Contact forces on a line: energy bounds for AABB and AAABB with masses 1 : 3

Particles on a continuous line, at zero total momentum, have H = Σpᵢ²/2mᵢ − Σgᵢⱼ δ(xᵢ − xⱼ), with ħ = 1, masses m_A = 1 and m_B = 3, and couplings g_AA = 0, g_AB = 2 and g_BB = −1. Like particles are bosons. Bound the bottom E of the spectrum of AABB and AAABB, and test its stability.

Bounds given as decimals are rounded outwards (lower ones down, upper ones up), and decimal values of ε down. Percentages come from the printed numbers.

Pairs. If the kinetic energy is shared out as Σaᵢⱼpᵢⱼ², with pᵢⱼ conjugate to xᵢ − xⱼ, each attractive pair contributes at least −g²/4a. With μ the reduced mass, the naive a = 1/[2μ(N − 1)], for N particles, drops the pairs' overall motion, and Hall and Post's a = (mᵢ + mⱼ)/(2μΣm) does not. Their optimized version also mixes spectators' momenta into each pᵢⱼ (particles are numbered alphabetically). Percentages are gaps to the best upper bound, relative to its size.
For AABB, the attractive pairs AB get a = 2/9 and E ≥ 4 × (−9/2) = −18 (187%), or a = 1/3 and E ≥ 4 × (−3) = −12 (92%). With p₁₃ = (p₁ − p₃)/2 − (41/176)p₂ − (7/88)p₄, the shares can be a = 0.46508, rounded down, and E ≥ −8.601 (37%).
For AAABB, the attractive pairs AB get a = 1/6 and E ≥ 6 × (−6) = −36 (244%), or a = 8/27 and E ≥ 6 × (−27/8) = −81/4 (93%). With p₁₄ = (p₁ − p₄)/2 − (131/498)(p₂ + p₃) − (35/249)p₅, the shares can be a = 0.42919, rounded down, and E ≥ −13.98 (34%).

Orderings. Cut space into the orderings of the particles, and split each contact's g into shares y and y′ for the two orderings that meet there. In one ordering, give the particles numbers u that step up by y from left to right. Completing the squares |∂ᵢΨ + 2mᵢuᵢΨ|², with Σmu shifted to 0, absorbs those shares and leaves the energy ε = −2[Σmu² − (Σmu)²/Σm], so E ≥ min ε. One choice is y = g/2. Another is Barta's, 2mᵢuᵢ = −∂ᵢ ln ψ for ψ = exp(−Σκᵢⱼ|xᵢ − xⱼ|) with κ = μg, and then ε is ψ's local energy. Mirror images are counted together.
For AABB, κ = 0 (AA), 3/2 (AB) and −3/2 (BB).
ordering | ε for y = g/2 | 2mu from ψ | its ε
AABB | −39/16 | −3, −3, 9/2, 3/2 | −51/4
ABAB | −19 | −3, 3/2, 0, 3/2 | −21/4
ABBA | −3 | −3, 3/2, −3/2, 3 | −39/4
BAAB | −12 | −3/2, 0, 0, 3/2 | −3/4
Halving is limited by ABAB, where u = (0, 1, 2, 3) and E ≥ −2[34 − 14²/8] = −19 (203%). Barta's choice is limited by AABB, and gives E ≥ −51/4 (104%).
For AAABB, κ = 0 (AA), 3/2 (AB) and −3/2 (BB).
ordering | ε for y = g/2 | 2mu from ψ | its ε
AAABB | −3 | −3, −3, −3, 6, 3 | −21
AABAB | −220/9 | −3, −3, 3, 0, 3 | −12
AABBA | −4 | −3, −3, 3, 0, 3 | −15
ABAAB | −172/9 | −3, 0, 0, 0, 3 | −6
ABABA | −28 | −3, 0, 0, 0, 3 | −9
BAAAB | −12 | −3, 0, 0, 0, 3 | −3
Halving is limited by ABABA, where u = (0, 1, 2, 3, 4) and E ≥ −2[50 − 18²/9] = −28 (167%). Barta's choice is limited by AAABB, and gives E ≥ −21 (101%).

Best shares. Maximizing min ε, with y + y′ ≥ g at each contact, is a convex problem, whose solution is rounded here. The last column compares its multipliers with the orderings' probabilities in the best one-term trial state, each rounded so that they add up to 1. For AABB:
ordering | y | ε | probability
AABB | 0, 1.68, −0.5 | −6.885 | 0.313 / 0.209
ABAB | 1.24, 0.32, 0.51 | −6.798 | 0.329 / 0.395
ABBA | 1.49, −0.5, 1.49 | −6.901 | 0.254 / 0.205
BAAB | 0.76, 0, 0.76 | −6.932 | 0.104 / 0.191
So E ≥ −6.932, and with six decimals in y, E ≥ −6.865 (9.6%, 0.08 s).
For AAABB:
ordering | y | ε | probability
AAABB | 0, 0, 1.85, −0.5 | −10.99 | 0.145 / 0.094
AABAB | 0, 1.41, 0.15, 0.56 | −10.96 | 0.184 / 0.176
AABBA | 0, 1.66, −0.5, 1.44 | −10.95 | 0.309 / 0.255
ABAAB | 1.04, 0.59, 0, 0.79 | −10.92 | 0.169 / 0.230
ABABA | 1.21, 0.34, 0.34, 1.21 | −11.00 | 0.148 / 0.166
BAAAB | 0.96, 0, 0, 0.96 | −11.06 | 0.045 / 0.079
So E ≥ −11.06, and with six decimals in y, E ≥ −10.97 (4.8%, 0.03 s).

Upper bounds. The state exp(−Σ c × gap between neighbours) is continuous if each rate c depends only on the two groups that the gap separates, and an ordering then has weight Π1/c, as does its mirror image.
For AABB, ψ has c = 3 (A|ABB), 3/2 (B|AAB), 6 (AA|BB) and 3/2 (AB|AB), and the weighted mean of its ε gives E ≤ −93/20. Rates (2.7, 2.8, 5.3, 2.8) give −6.058, and a sum of six such terms gives −6.261 (1 s).
For AAABB, ψ has c = 3 (A|AABB), 3 (B|AAAB), 6 (AA|ABB), 3 (AB|AAB) and 9 (BB|AAA), and the weighted mean of its ε gives E ≤ −174/19. Rates (2.9, 4.2, 5.6, 4.3, 8.1) give −10.27, and a sum of six such terms gives −10.47 (4.4 s).

Result. The same method bounds the fragments, whose energies are the break-up thresholds. For AABB, −6.865 ≤ E ≤ −6.261. The thresholds obey E(ABB) ≥ −3.275, E(AAB) ≥ −3.049, E(AB) + E(AB) ≥ −3.000 and E(BB) + E(AA) ≥ 0, so AABB is stable by at least 2.9. For AAABB, −10.97 ≤ E ≤ −10.47. The thresholds obey E(AABB) ≥ −6.87, E(AAAB) ≥ −4.64, E(AAB) + E(AB) ≥ −4.55 and E(ABB) + E(AA) ≥ −3.28, and the rest are no lower than the last, so AAABB is stable by at least 3.6.